# Selected configuration interaction with a rigorous bound on everything left out: 6 electrons in 5 orbitals of acrylamide

Acrylamide (C₃H₅NO, SMILES C=CC(N)=O, with its heavy atoms numbered from the left). Bond lengths in Å: C1–C2 1.32; C2–H8 1.08. We keep 6 electrons in 5 localized RHF/6-31G* orbitals, and freeze the other 32. Filled in the mean field: 1 = sp(O), 2 = σ(C2–H8), 3 = π(C1–C2). Empty: 4 = π*(C1–C2), 5 = σ*(C2–H8). The exchange integrals (pq|pq) listed below are rounded up, to keep the repulsion positive.

H = Σ h_pq E_pq + ½ Σ (pq|rs) (E_pq E_rs − δ_qr E_ps), where E_pq = a†_p↑ a_q↑ + a†_p↓ a_q↓. It is defined by these rounded integrals, in millihartree, with h_pq = h_qp and (pq|rs) = (qp|rs) = (rs|pq). Any others are zero.
h11 = −2377, h22 = −2466, h33 = −1971, h44 = −1656, h55 = −1557, h12 = −4, h15 = −7, h25 = −190, h34 = 240
(11|11) = 871, (11|22) = 163, (11|33) = 189, (11|44) = 183, (11|55) = 167, (22|22) = 701, (22|33) = 377, (22|44) = 385, (22|55) = 650, (33|33) = 448, (33|44) = 459, (33|55) = 380, (44|44) = 502, (44|55) = 389, (55|55) = 655
(12|12) = 1, (15|15) = 1, (23|23) = 19, (24|24) = 23, (25|25) = 158, (34|34) = 132, (35|35) = 13, (45|45) = 18
(11|12) = −2, (11|15) = −8, (11|25) = 21, (11|34) = −11, (22|15) = 6, (22|25) = 7, (22|34) = −111, (33|12) = 2, (33|15) = 3, (33|25) = 78, (33|34) = −16, (44|12) = 2, (44|15) = 3, (44|25) = 85, (44|34) = 10, (55|15) = 6, (55|25) = −2, (55|34) = −109
(12|25) = 2, (12|34) = −1, (15|34) = −1, (23|24) = −20, (23|35) = 13, (23|45) = −15, (24|35) = −14, (24|45) = 18, (25|34) = −37, (35|45) = −14

Proved bounds are rounded outwards, and the gaps between them come from the printed numbers. Means, estimates and other approximate numbers below are rounded one at a time, so a list of them can miss its exact total in the last digit, and one that shows as zero may just be small.

Let E be the lowest energy of 6 electrons with total spin 0. Diagonalizing H among a few configurations gives an upper bound, and second-order perturbation theory estimates what the others add. The aim is to turn that estimate into a lower bound, without using any matrix element between two of the others. Write n1 = E_11, T12 = E_12 + E_21 and so on.

## A cheap bound that depends only on the occupations

Let δn = n − (2, 2, 2, 0, 0), and let X_pq be δn_p for p = q and T_pq for p < q. Let W = ½ Σ (pq|rs) X_pq X_rs, summed over p ≤ q and r ≤ s. Then H − W is a one-electron operator, which is h plus the mean field's Hartree potential, less its Hartree energy and the self-interaction ½ Σ (pr|rq) E_pq:
H − W = −9059 − 367.5 δn1 − 435 δn2 − 249 δn3 + 60.5 δn4 + 414.5 δn5 − 3 T12 − 5 T15 + 4 T25 − 16 T34
Completing the square on each T in W leaves a screened repulsion between the δn alone. Rounded, with its diagonal lowered until an exact Cholesky factorization shows that W − W′ is a sum of squares, it is
W′ = 398 δn1² + 288 δn2² + 199 δn3² + 218 δn4² + 265 δn5² + 197 δn1 δn2 + 206 δn1 δn3 + 202 δn1 δn4 + 202 δn1 δn5 + 361 δn2 δn3 + 392 δn2 δn4 + 526 δn2 δn5 + 405 δn3 δn4 + 368 δn3 δn5 + 400 δn4 δn5
Squaring a_p ± a_q and its adjoint shows that ±T_pq is at most n_p + n_q, at most 4 − n_p − n_q, and so at most 2. Bound each T in H − W by the first of these if the mean field puts fewer than two electrons in p and q, by the second if it puts more, and otherwise by 2. Then H ≥ M, where
M = −9109 − 364.5 δn1 − 432 δn2 − 249 δn3 + 60.5 δn4 + 414.5 δn5 + W′

From here on, write the occupations in a row, and measure energies from that of the mean-field determinant 22200, which is −8732. M is −377 there, so it is a poor bound by itself. But it is positive for most occupations, and only two of the 45 ways to occupy the orbitals with this spin have M ≤ 0:
22200: −377, 22110: −55.5

## Completing the square on the coupling

Let P project on some chosen occupations, with all their spin couplings, and Q on the rest. Take an energy L below the M of all the rest, and let D = Q (M − L) Q and C = Q H P. Then
H − L = (D + C)† D⁻¹ (D + C) + Q (H − M) Q + [P (H − L) P − C† D⁻¹ C].
The first two terms are nonnegative, so E ≥ L whenever the small matrix in brackets is. That matrix is second-order perturbation theory, with M in its denominators in place of the true energies. In each round below, the matrix in brackets was checked to be positive in exact arithmetic, and the upper bound, which is the lowest eigenvalue of PHP rounded up, was checked too. We stop if the two bounds differ by less than 1 millihartree plus 12% of the upper bound's size. Start with P as the occupations just listed.

## Round 1

P has two states. The upper bound is 0.0, and the highest L that works is −70.7. The lowest eigenvector x of the matrix in brackets has its main weights of about 1.00 on 22200.
For the main occupations outside P, the table shows the length v of the part of Hx that has them, the mean energy H̄ of that part, and how much it lowers the energy of x in perturbation theory and in the bound. The table has up to ten of them, those for which its last column is largest.

| occupations | v | H̄ | M | v²/(H̄ − L) | v²/(M − L) |
| --- | --- | --- | --- | --- | --- |
| 22020 | 132.9 | 684 | 290 | 23.4 | 49.0 |
| 22002 | 12.5 | 1759 | 1334 | 0.1 | 0.1 |
| 21201 | 1.3 | 1036 | 496.5 | 0.0 | 0.0 |
| 21111 | 64.4 | 1424 | 819 | 2.8 | 4.7 |
| 21021 | 1.5 | 1721 | 1165.5 | 0.0 | 0.0 |
| 20220 | 23.7 | 1605 | 1064 | 0.3 | 0.5 |
| 20202 | 157.9 | 1812 | 1424 | 13.2 | 16.7 |
| 20112 | 4.0 | 2271 | 1747.5 | 0.0 | 0.0 |
| 12201 | 1.4 | 1303 | 863 | 0.0 | 0.0 |
| 12111 | 2.0 | 1774 | 1220.5 | 0.0 | 0.0 |

Summed over everything outside P, with unrounded values, the energy of x is lowered by about 39.9 in perturbation theory and by 70.9 in the bound.
In the table, the difference is largest for 22020, so move that into P.

## Round 2

P has three states. The upper bound is −24.6, and the highest L that works is −45.6. The lowest eigenvector x of the matrix in brackets has its main weights of about 0.97 on 22200 and 0.03 on 22020.

| occupations | v | H̄ | M | v²/(H̄ − L) | v²/(M − L) |
| --- | --- | --- | --- | --- | --- |
| 22002 | 9.3 | 1759 | 1334 | 0.0 | 0.1 |
| 21201 | 2.0 | 1036 | 496.5 | 0.0 | 0.0 |
| 21111 | 56.2 | 1366 | 819 | 2.2 | 3.7 |
| 21021 | 3.5 | 1721 | 1165.5 | 0.0 | 0.0 |
| 20220 | 19.6 | 1605 | 1064 | 0.2 | 0.3 |
| 20202 | 155.5 | 1812 | 1424 | 13.0 | 16.5 |
| 20112 | 2.0 | 2271 | 1747.5 | 0.0 | 0.0 |
| 20022 | 28.1 | 2498 | 2095 | 0.3 | 0.4 |
| 12201 | 1.4 | 1303 | 863 | 0.0 | 0.0 |
| 12111 | 1.6 | 1774 | 1220.5 | 0.0 | 0.0 |

Summed over everything outside P, with unrounded values, the energy of x is lowered by about 15.9 in perturbation theory and by 20.9 in the bound.
In the table, the difference is largest for 21111 and 20202, so move those into P.

## Round 3

P has six states. The upper bound is −39.8, and the highest L that works is −41.1. The lowest eigenvector x of the matrix in brackets has its main weights of about 0.96 on 22200 and 0.03 on 22020.

Summed over everything outside P, with unrounded values, the energy of x is lowered by about 1.0 in perturbation theory and by 1.2 in the bound.
The two bounds are now close, so stop here.

## Result

So −8773.1 ≤ E ≤ −8771.8 is proved for this Hamiltonian. The window is 1.3 millihartree wide, against the 39.8 by which the upper bound lies below the mean-field determinant. Diagonalizing in floating point gives E ≈ −8772.8, which isn't part of the proof.

# The same method for two C–C π bonds and one C–H σ bond of cyanoacetylene

Cyanoacetylene (C₃HN, SMILES C#CC#N, with its heavy atoms numbered from the left). It lies along z. Bond lengths in Å: C1–C2 1.20; C1–H 1.05. We keep 6 electrons in 6 localized RHF/6-31G* orbitals, and freeze the other 20. Filled in the mean field: 1 = σ(C1–H), 2 = πx(C1–C2), 3 = πy(C1–C2). Empty: 4 = πx*(C1–C2), 5 = πy*(C1–C2), 6 = σ*(C1–H). The exchange integrals (pq|pq) listed below are rounded up, to keep the repulsion positive.

H = Σ h_pq E_pq + ½ Σ (pq|rs) (E_pq E_rs − δ_qr E_ps), where E_pq = a†_p↑ a_q↑ + a†_p↓ a_q↓. It is defined by these rounded integrals, in units of 10 millihartree, with h_pq = h_qp and (pq|rs) = (qp|rs) = (rs|pq). Any others are zero.
h11 = −295, h22 = −252, h33 = −252, h44 = −224, h55 = −224, h66 = −192, h16 = −31, h24 = −19, h35 = −19
(11|11) = 72, (11|22) = 37, (11|33) = 37, (11|44) = 42, (11|55) = 42, (11|66) = 67, (22|22) = 48, (22|33) = 44, (22|44) = 48, (22|55) = 45, (22|66) = 35, (33|33) = 48, (33|44) = 45, (33|55) = 48, (33|66) = 35, (44|44) = 52, (44|55) = 48, (44|66) = 40, (55|55) = 52, (55|66) = 40, (66|66) = 69
(12|12) = 2, (13|13) = 2, (14|14) = 4, (15|15) = 4, (16|16) = 16, (23|23) = 2, (24|24) = 14, (25|25) = 2, (26|26) = 2, (34|34) = 2, (35|35) = 14, (36|36) = 2, (45|45) = 3, (46|46) = 3, (56|56) = 3
(11|16) = 2, (11|24) = 12, (11|35) = 12, (22|16) = 8, (22|24) = −1, (22|35) = −1, (33|16) = 8, (33|24) = −1, (33|35) = −1, (44|16) = 9, (55|16) = 9, (66|16) = −2, (66|24) = 12, (66|35) = 12
(12|14) = 2, (12|26) = 1, (12|46) = 2, (13|15) = 2, (13|36) = 1, (13|56) = 2, (14|26) = 2, (14|46) = 3, (15|36) = 2, (15|56) = 3, (16|24) = 4, (16|35) = 4, (23|45) = 2, (24|35) = 11, (25|34) = 1, (26|46) = 2, (36|56) = 2

Let E be the lowest energy of 6 electrons with total spin 0.

## A cheap bound that depends only on the occupations

Let δn = n − (2, 2, 2, 0, 0, 0), and let X_pq be δn_p for p = q and T_pq for p < q. Let W = ½ Σ (pq|rs) X_pq X_rs, summed over p ≤ q and r ≤ s. Then H − W is a one-electron operator, which is h plus the mean field's Hartree potential, less its Hartree energy and the self-interaction ½ Σ (pr|rq) E_pq:
H − W = −1030 − 53 δn1 − 29 δn2 − 29 δn3 + 7 δn4 + 7 δn5 + 34.5 δn6 + T16 − 0.5 T24 − 0.5 T35
Completing the square on each T in W leaves a screened repulsion between the δn alone. Rounded, with its diagonal lowered until an exact Cholesky factorization shows that W − W′ is a sum of squares, it is
W′ = 29.5 δn1² + 21 δn2² + 21 δn3² + 22.5 δn4² + 22.5 δn5² + 27 δn6² + 39 δn1 δn2 + 39 δn1 δn3 + 43 δn1 δn4 + 43 δn1 δn5 + 55 δn1 δn6 + 39 δn2 δn3 + 43 δn2 δn4 + 40 δn2 δn5 + 39 δn2 δn6 + 40 δn3 δn4 + 43 δn3 δn5 + 39 δn3 δn6 + 42 δn4 δn5 + 44 δn4 δn6 + 44 δn5 δn6
Squaring a_p ± a_q and its adjoint shows that ±T_pq is at most n_p + n_q, at most 4 − n_p − n_q, and so at most 2. Bound each T in H − W by the first of these if the mean field puts fewer than two electrons in p and q, by the second if it puts more, and otherwise by 2. Then H ≥ M, where
M = −1034 − 53 δn1 − 29 δn2 − 29 δn3 + 7 δn4 + 7 δn5 + 34.5 δn6 + W′

From here on, write the occupations in a row, and measure energies from that of the mean-field determinant 222000, which is −970. M is −64 there, so it is a poor bound by itself. But it is positive for most occupations, and only five of the 141 ways to occupy the orbitals with this spin have M ≤ 0:
222000: −64, 221100: −24.5, 221010: −27.5, 212100: −27.5, 212010: −24.5

## Completing the square on the coupling

In each round below, the matrix in brackets was checked to be positive in exact arithmetic, and the upper bound, which is the lowest eigenvalue of PHP rounded up, was checked too. Start with P as the occupations just listed.

## Round 1

P has five states. The upper bound is 0.00, and the highest L that works is −26.43. The lowest eigenvector x of the matrix in brackets has its main weights of about 1.00 on 222000.

| occupations | v | H̄ | M | v²/(H̄ − L) | v²/(M − L) |
| --- | --- | --- | --- | --- | --- |
| 220200 | 2.00 | 68.0 | 22 | 0.04 | 0.08 |
| 220020 | 14.02 | 80.0 | 10 | 1.85 | 5.40 |
| 211110 | 21.12 | 105.3 | 10 | 3.39 | 12.24 |
| 202200 | 14.02 | 80.0 | 10 | 1.85 | 5.40 |
| 202020 | 2.00 | 68.0 | 22 | 0.04 | 0.08 |
| 121011 | 6.98 | 145.3 | 62.5 | 0.28 | 0.55 |
| 112101 | 6.98 | 145.3 | 62.5 | 0.28 | 0.55 |
| 022200 | 3.94 | 174.0 | 92 | 0.08 | 0.13 |
| 022020 | 3.94 | 174.0 | 92 | 0.08 | 0.13 |
| 022002 | 15.99 | 187.0 | 117 | 1.20 | 1.78 |

Summed over everything outside P, with unrounded values, the energy of x is lowered by about 9.15 in perturbation theory and by 26.49 in the bound.
In the table, the difference is largest for 220020, 211110 and 202200, so move those into P.

## Round 2

P has nine states. The upper bound is −6.67, and the highest L that works is −10.61. The lowest eigenvector x of the matrix in brackets has its main weights of about 0.94 on 222000, 0.02 on 220020, 0.02 on 211110 and 0.02 on 202200.

| occupations | v | H̄ | M | v²/(H̄ − L) | v²/(M − L) |
| --- | --- | --- | --- | --- | --- |
| 220200 | 1.82 | 68.0 | 22 | 0.04 | 0.10 |
| 202020 | 1.82 | 68.0 | 22 | 0.04 | 0.10 |
| 200220 | 6.68 | 166.0 | 88 | 0.25 | 0.45 |
| 122001 | 1.44 | 106.0 | 25 | 0.02 | 0.06 |
| 121011 | 5.74 | 134.9 | 62.5 | 0.23 | 0.45 |
| 112101 | 5.74 | 134.9 | 62.5 | 0.23 | 0.45 |
| 022200 | 3.62 | 174.0 | 92 | 0.07 | 0.13 |
| 022020 | 3.62 | 174.0 | 92 | 0.07 | 0.13 |
| 022002 | 15.55 | 187.0 | 117 | 1.22 | 1.89 |
| 011112 | 2.41 | 291.0 | 195 | 0.02 | 0.03 |

Summed over everything outside P, with unrounded values, the energy of x is lowered by about 2.28 in perturbation theory and by 3.94 in the bound.
In the table, the difference is largest for 200220, 121011, 112101 and 022002, so move those into P.

## Round 3

P has 15 states. The upper bound is −8.61, and the highest L that works is −9.52. The lowest eigenvector x of the matrix in brackets has its main weights of about 0.93 on 222000, 0.02 on 220020, 0.02 on 211110 and 0.02 on 202200.

Summed over everything outside P, with unrounded values, the energy of x is lowered by about 0.49 in perturbation theory and by 0.91 in the bound.
The two bounds are now close, so stop here.

## Result

So −979.52 ≤ E ≤ −978.61 is proved for this Hamiltonian. The window is 0.91 wide (about 9.1 millihartree), against the 8.61 by which the upper bound lies below the mean-field determinant. Diagonalizing in floating point gives E ≈ −979.08, which isn't part of the proof.

# The same method for two C–C π bonds and one C–H σ bond of cyanoacetylene with its C1–C2 bond stretched to 1.70 Å

Cyanoacetylene (C₃HN, SMILES C#CC#N, with its heavy atoms numbered from the left), with its C1–C2 bond stretched from 1.20 to 1.70 Å. It lies along z. Bond lengths in Å: C1–H 1.05. We keep 6 electrons in 6 localized RHF/6-31G* orbitals, and freeze the other 20. Filled in the mean field: 1 = σ(C1–H), 2 = πx(C1–C2), 3 = πy(C1–C2). Empty: 4 = πx*(C1–C2), 5 = πy*(C1–C2), 6 = σ*(C1–H). The exchange integrals (pq|pq) listed below are rounded up, to keep the repulsion positive.

H = Σ h_pq E_pq + ½ Σ (pq|rs) (E_pq E_rs − δ_qr E_ps), where E_pq = a†_p↑ a_q↑ + a†_p↓ a_q↓. It is defined by these rounded integrals, in millihartree, with h_pq = h_qp and (pq|rs) = (qp|rs) = (rs|pq). Any others are zero.
h11 = −2874, h22 = −2162, h33 = −2162, h44 = −2116, h55 = −2116, h66 = −1813, h16 = −244, h24 = −216, h35 = −216
(11|11) = 709, (11|22) = 334, (11|33) = 334, (11|44) = 389, (11|55) = 389, (11|66) = 655, (22|22) = 404, (22|33) = 374, (22|44) = 422, (22|55) = 392, (22|66) = 312, (33|33) = 404, (33|44) = 392, (33|55) = 422, (33|66) = 312, (44|44) = 460, (44|55) = 424, (44|66) = 360, (55|55) = 460, (55|66) = 360, (66|66) = 675
(12|12) = 24, (13|13) = 24, (14|14) = 39, (15|15) = 39, (16|16) = 148, (23|23) = 15, (24|24) = 146, (25|25) = 14, (26|26) = 11, (34|34) = 14, (35|35) = 146, (36|36) = 11, (45|45) = 19, (46|46) = 20, (56|56) = 20
(11|16) = 31, (11|24) = 142, (11|35) = 142, (22|16) = 60, (22|24) = −14, (22|35) = −12, (33|16) = 60, (33|24) = −12, (33|35) = −14, (44|16) = 78, (44|24) = 4, (44|35) = 4, (55|16) = 78, (55|24) = 4, (55|35) = 4, (66|16) = −30, (66|24) = 125, (66|35) = 125
(12|14) = 30, (12|26) = 13, (12|46) = 19, (13|15) = 30, (13|36) = 13, (13|56) = 19, (14|26) = 17, (14|46) = 25, (15|36) = 17, (15|56) = 25, (16|24) = 38, (16|35) = 38, (23|25) = −1, (23|34) = −1, (23|45) = 15, (24|35) = 119, (25|34) = 13, (26|46) = 14, (36|56) = 14

Let E be the lowest energy of 6 electrons with total spin 0.

## A cheap bound that depends only on the occupations

Let δn = n − (2, 2, 2, 0, 0, 0), and let X_pq be δn_p for p = q and T_pq for p < q. Let W = ½ Σ (pq|rs) X_pq X_rs, summed over p ≤ q and r ≤ s. Then H − W is a one-electron operator, which is h plus the mean field's Hartree potential, less its Hartree energy and the self-interaction ½ Σ (pr|rq) E_pq:
H − W = −9405 − 611.5 δn1 − 245 δn2 − 245 δn3 − 59 δn4 − 59 δn5 + 302.5 δn6 + 19.5 T16 − 0.5 T24 − 0.5 T35
Completing the square on each T in W leaves a screened repulsion between the δn alone. Rounded, with its diagonal lowered until an exact Cholesky factorization shows that W − W′ is a sum of squares, it is
W′ = 277 δn1² + 185.5 δn2² + 185.5 δn3² + 207.5 δn4² + 207.5 δn5² + 261.5 δn6² + 352 δn1 δn2 + 352 δn1 δn3 + 390 δn1 δn4 + 390 δn1 δn5 + 516 δn1 δn6 + 343 δn2 δn3 + 387 δn2 δn4 + 357 δn2 δn5 + 355 δn2 δn6 + 357 δn3 δn4 + 387 δn3 δn5 + 355 δn3 δn6 + 381 δn4 δn5 + 393 δn4 δn6 + 393 δn5 δn6
Squaring a_p ± a_q and its adjoint shows that ±T_pq is at most n_p + n_q, at most 4 − n_p − n_q, and so at most 2. Bound each T in H − W by the first of these if the mean field puts fewer than two electrons in p and q, by the second if it puts more, and otherwise by 2. Then H ≥ M, where
M = −9446 − 611.5 δn1 − 245 δn2 − 245 δn3 − 59 δn4 − 59 δn5 + 302.5 δn6 + W′

From here on, write the occupations in a row, and measure energies from that of the mean-field determinant 222000, which is −8837. M is −609 there, so it is a poor bound by itself. But it is positive for most occupations, and only 16 of the 141 ways to occupy the orbitals with this spin have M ≤ 0:
222000: −609, 221100: −387, 221010: −417, 220200: −93, 220110: −187, 220020: −213, 212100: −417, 212010: −387, 211200: −181, 211110: −215, 211020: −181, 210120: −1, 202200: −213, 202110: −187, 202020: −93, 201210: −1

## Completing the square on the coupling

In each round below, the matrix in brackets was checked to be positive in exact arithmetic, and the upper bound, which is the lowest eigenvalue of PHP rounded up, was checked too. Start with P as the occupations just listed.

## Round 1

P has 17 states. The upper bound is −103.9, and the highest L that works is −159.2. The lowest eigenvector x of the matrix in brackets has its main weights of about 0.82 on 222000, 0.06 on 220020, 0.06 on 211110 and 0.06 on 202200.

| occupations | v | H̄ | M | v²/(H̄ − L) | v²/(M − L) |
| --- | --- | --- | --- | --- | --- |
| 200220 | 121.5 | 868 | 223 | 14.4 | 38.6 |
| 121011 | 47.2 | 1112 | 519.5 | 1.8 | 3.3 |
| 112101 | 47.2 | 1112 | 519.5 | 1.8 | 3.3 |
| 110121 | 28.3 | 1796 | 935.5 | 0.4 | 0.7 |
| 101211 | 28.3 | 1796 | 935.5 | 0.4 | 0.7 |
| 022200 | 27.7 | 1627 | 874 | 0.4 | 0.7 |
| 022020 | 27.7 | 1627 | 874 | 0.4 | 0.7 |
| 022002 | 133.9 | 1964 | 1309 | 8.4 | 12.2 |
| 020022 | 36.6 | 2360 | 1705 | 0.5 | 0.7 |
| 002202 | 36.6 | 2360 | 1705 | 0.5 | 0.7 |

Summed over everything outside P, with unrounded values, the energy of x is lowered by about 29.9 in perturbation theory and by 63.1 in the bound.
In the table, the difference is largest for 200220, so move that into P.

## Round 2

P has 18 states. The upper bound is −114.1, and the highest L that works is −139.1. The lowest eigenvector x of the matrix in brackets has its main weights of about 0.85 on 222000, 0.05 on 220020, 0.04 on 211110 and 0.05 on 202200.

| occupations | v | H̄ | M | v²/(H̄ − L) | v²/(M − L) |
| --- | --- | --- | --- | --- | --- |
| 121011 | 49.5 | 1154 | 519.5 | 1.9 | 3.7 |
| 112101 | 49.5 | 1154 | 519.5 | 1.9 | 3.7 |
| 110121 | 20.0 | 1684 | 935.5 | 0.2 | 0.4 |
| 101211 | 20.0 | 1684 | 935.5 | 0.2 | 0.4 |
| 022200 | 29.8 | 1627 | 874 | 0.5 | 0.9 |
| 022020 | 29.8 | 1627 | 874 | 0.5 | 0.9 |
| 022002 | 136.8 | 1964 | 1309 | 8.9 | 12.9 |
| 020022 | 31.9 | 2360 | 1705 | 0.4 | 0.6 |
| 011112 | 30.0 | 2462 | 1703 | 0.3 | 0.5 |
| 002202 | 31.9 | 2360 | 1705 | 0.4 | 0.6 |

Summed over everything outside P, with unrounded values, the energy of x is lowered by about 15.6 in perturbation theory and by 25.0 in the bound.
In the table, the difference is largest for 121011, 112101 and 022002, so move those into P.

## Round 3

P has 23 states. The upper bound is −126.8, and the highest L that works is −134.4. The lowest eigenvector x of the matrix in brackets has its main weights of about 0.84 on 222000, 0.05 on 220020, 0.04 on 211110 and 0.05 on 202200.

Summed over everything outside P, with unrounded values, the energy of x is lowered by about 5.0 in perturbation theory and by 7.9 in the bound.
The two bounds are now close, so stop here.

## Result

So −8971.4 ≤ E ≤ −8963.8 is proved for this Hamiltonian. The window is 7.6 millihartree wide, against the 126.8 by which the upper bound lies below the mean-field determinant. Diagonalizing in floating point gives E ≈ −8968.7, which isn't part of the proof.